Charge transfer with three strictly correlated electrons on 9 sites of a simple cubic lattice

A finite lattice model has three electrons, at most one per site. The sites are A (2,0,0), B (2,1,0), C (2,1,1), D (0,2,1), E (1,2,1), F (2,2,1), G (2,3,1), H (2,1,2), J (0,2,2). The Coulomb pair energy 60/r is rounded to w = 60, 42, 35, 30, 27, 24, 20, 19, 17 at squared distances r² = 1, 2, 3, 4, 5, 6, 9, 10, 12. For 0 ≤ x ≤ 0.5 the mean occupations are ρ = A 0.5 − x, B 0.3, C 0.5, D x, E 0.1 + x, F 0.4, G 0.3, H 0.7 − x, J 0.2. A plan is a mixture of configurations (lists of occupied sites) with these means, and V(x) is the least mean repulsion of any plan.

The pair energies are
   B  C  D  E  F  G  H  J
A 60 42 20 24 27 19 27 17
B    60 24 35 42 27 30 20
C       27 42 60 30 60 24
D          60 30 27 24 60
E             60 42 35 42
F                60 42 27
G                   27 24
H                      27

Lower bounds. For a potential u on the sites, let c be the least of repulsion minus summed u over the 84 configurations. Averaging over a plan gives V(x) ≥ c + Σ u_i ρ_i(x), a line of slope u_D + u_E − u_A − u_H. Each u below is optimal at the stated x, and a configuration that attains c is in brackets.
1. At x = 0, u = (13, 31, 65, 2, 25, 39, 8, 39, 0) has c = 108 − 103 = 5 (ACE) and Σuρ = 96.1 − 25x, so V ≥ 101.1 − 25x.
2. At x = 0.5, u = (0, 19, 30, 37, 67, 45, 22, 19, 16) has c = 77 − 82 = −5 (ADF) and Σuρ = 68.5 + 85x, so V ≥ 63.5 + 85x.
3. Lines 1 and 2 cross at x ≈ 0.34, where u = (6, 20, 46, 6, 36, 46, 13, 25, 0) has c = 77 − 58 = 19 (ADF) and Σuρ = 75.4 + 11x, so V ≥ 94.4 + 11x.
4. Lines 1 and 3 cross at x ≈ 0.19, where u = (11, 29, 62, 6, 28, 42, 9, 36, 0) has c = 108 − 101 = 7 (ACE) and Σuρ = 92.7 − 13x, so V ≥ 99.7 − 13x.
5. Lines 2 and 3 cross at x ≈ 0.42, where u = (0, 19, 40, 13, 43, 45, 12, 19, 6) has c = 77 − 58 = 19 (ADF) and Σuρ = 66.1 + 37x, so V ≥ 85.1 + 37x.
6. Lines 1 and 4 cross at x ≈ 0.12, where u = (13, 31, 64, 6, 28, 42, 11, 38, 0) has c = 108 − 105 = 3 (ACE) and Σuρ = 97.3 − 17x, so V ≥ 100.3 − 17x.
7. Lines 3 and 4 cross at x ≈ 0.22, where u = (11, 29, 51, 6, 36, 50, 17, 25, 0) has c = 108 − 98 = 10 (ACE) and Σuρ = 85.9 + 6x, so V ≥ 95.9 + 6x.
8. Lines 3 and 5 cross at x ≈ 0.36, where u = (0, 18, 40, 11, 41, 44, 11, 19, 5) has c = 77 − 55 = 22 (ADF) and Σuρ = 64.7 + 33x, so V ≥ 86.7 + 33x.

Upper bounds. At both ends, and wherever the highest line changes, a plan attains it:
x = 0: 0.2 ACJ + 0.2 AFH + 0.2 BFH + 0.2 CGH + 0.1 ACG + 0.1 BEH costs 0.2·83 + 0.2·96 + 0.2·114 + 0.2·117 + 0.1·91 + 0.1·100 = 101.1.
Lines 1 and 6, x = 0.8/8 = 0.1: 0.2 AFH + 0.2 BFH + 0.2 CGJ + 0.1 ACE + 0.1 ACG + 0.1 BEH + 0.1 CDH costs 0.2·96 + 0.2·114 + 0.2·78 + 0.1·108 + 0.1·91 + 0.1·100 + 0.1·111 = 98.6.
Lines 6 and 4, x = 0.6/4 = 0.15: 0.2 AFH + 0.2 BFH + 0.2 CGJ + 0.15 ACE + 0.1 BEH + 0.1 CDG + 0.05 CDH costs 0.2·96 + 0.2·114 + 0.2·78 + 0.15·108 + 0.1·100 + 0.1·84 + 0.05·111 = 97.75.
Lines 4 and 7, x = 3.8/19 = 0.2: 0.2 AFH + 0.2 BEH + 0.2 CDG + 0.1 ACE + 0.1 BFH + 0.1 CFJ + 0.1 CGJ costs 0.2·96 + 0.2·100 + 0.2·84 + 0.1·108 + 0.1·114 + 0.1·111 + 0.1·78 = 97.1.
Lines 7 and 3, x = 1.5/5 = 0.3: 0.3 BEH + 0.2 CDG + 0.1 AFH + 0.1 AFJ + 0.1 CDF + 0.1 CEG + 0.1 CFJ costs 0.3·100 + 0.2·84 + 0.1·96 + 0.1·71 + 0.1·117 + 0.1·114 + 0.1·111 = 97.7.
Lines 3 and 8, x = 7.7/22 = 0.35: 0.3 BEH + 0.15 AFJ + 0.15 CDF + 0.15 CDG + 0.15 CEG + 0.05 CFJ + 0.05 DFH costs 0.3·100 + 0.15·71 + 0.15·117 + 0.15·84 + 0.15·114 + 0.05·111 + 0.05·96 = 98.25.
Lines 8 and 5, x = 1.6/4 = 0.4: 0.2 BEH + 0.2 CEG + 0.1 ADF + 0.1 BFJ + 0.1 CDF + 0.1 CDG + 0.1 CEJ + 0.1 DFH costs 0.2·100 + 0.2·114 + 0.1·77 + 0.1·89 + 0.1·117 + 0.1·84 + 0.1·108 + 0.1·96 = 99.9.
Lines 5 and 2, x = 21.6/48 = 0.45: 0.25 CEG + 0.2 BDF + 0.2 CEJ + 0.15 DFH + 0.1 BEH + 0.05 ADF + 0.05 CDG costs 0.25·114 + 0.2·96 + 0.2·108 + 0.15·96 + 0.1·100 + 0.05·77 + 0.05·84 = 101.75.
x = 0.5: 0.3 CEG + 0.2 BDF + 0.2 DFH + 0.1 BEJ + 0.1 CDE + 0.1 CEJ costs 0.3·114 + 0.2·96 + 0.2·96 + 0.1·97 + 0.1·129 + 0.1·108 = 106.
Mixing neighbouring plans attains it in between, so V is exact throughout. Its greatest sag below its end-to-end chord is 6.34, and relative to that the largest gap was 88% with 2 lines, 25% with 3 or 4, 6.2% with 5 or 6 and 2.7% with 7.

At a kink two potentials are optimal, so their difference stops a combination of counts n from fluctuating:
x | slope | in every optimal plan
0.1 | −25 → −17 | 4n(D) + 3n(EFG) − n(CH) = 2, and also n(DEFG) = 1
0.15 | −17 → −13 | n(DEFJ) = 1
0.2 | −13 → 6 | 8n(EFG) − 11n(CH) = −3
0.3 | 6 → 11 | 9n(B) + 5n(AC) + 4n(FG) = 9, and also n(ABC) = 1
0.35 | 11 → 33 | 11n(DEJ) + 4n(BFG) = 15
0.4 | 33 → 37 | n(DE) − n(ACH) = 0
0.45 | 37 → 85 | 12n(DE) + 5n(GJ) − 5n(C) = 12, and also n(DE) = 1
For any bias b between 37 and 85, V(x) − bx is least at x = 0.45.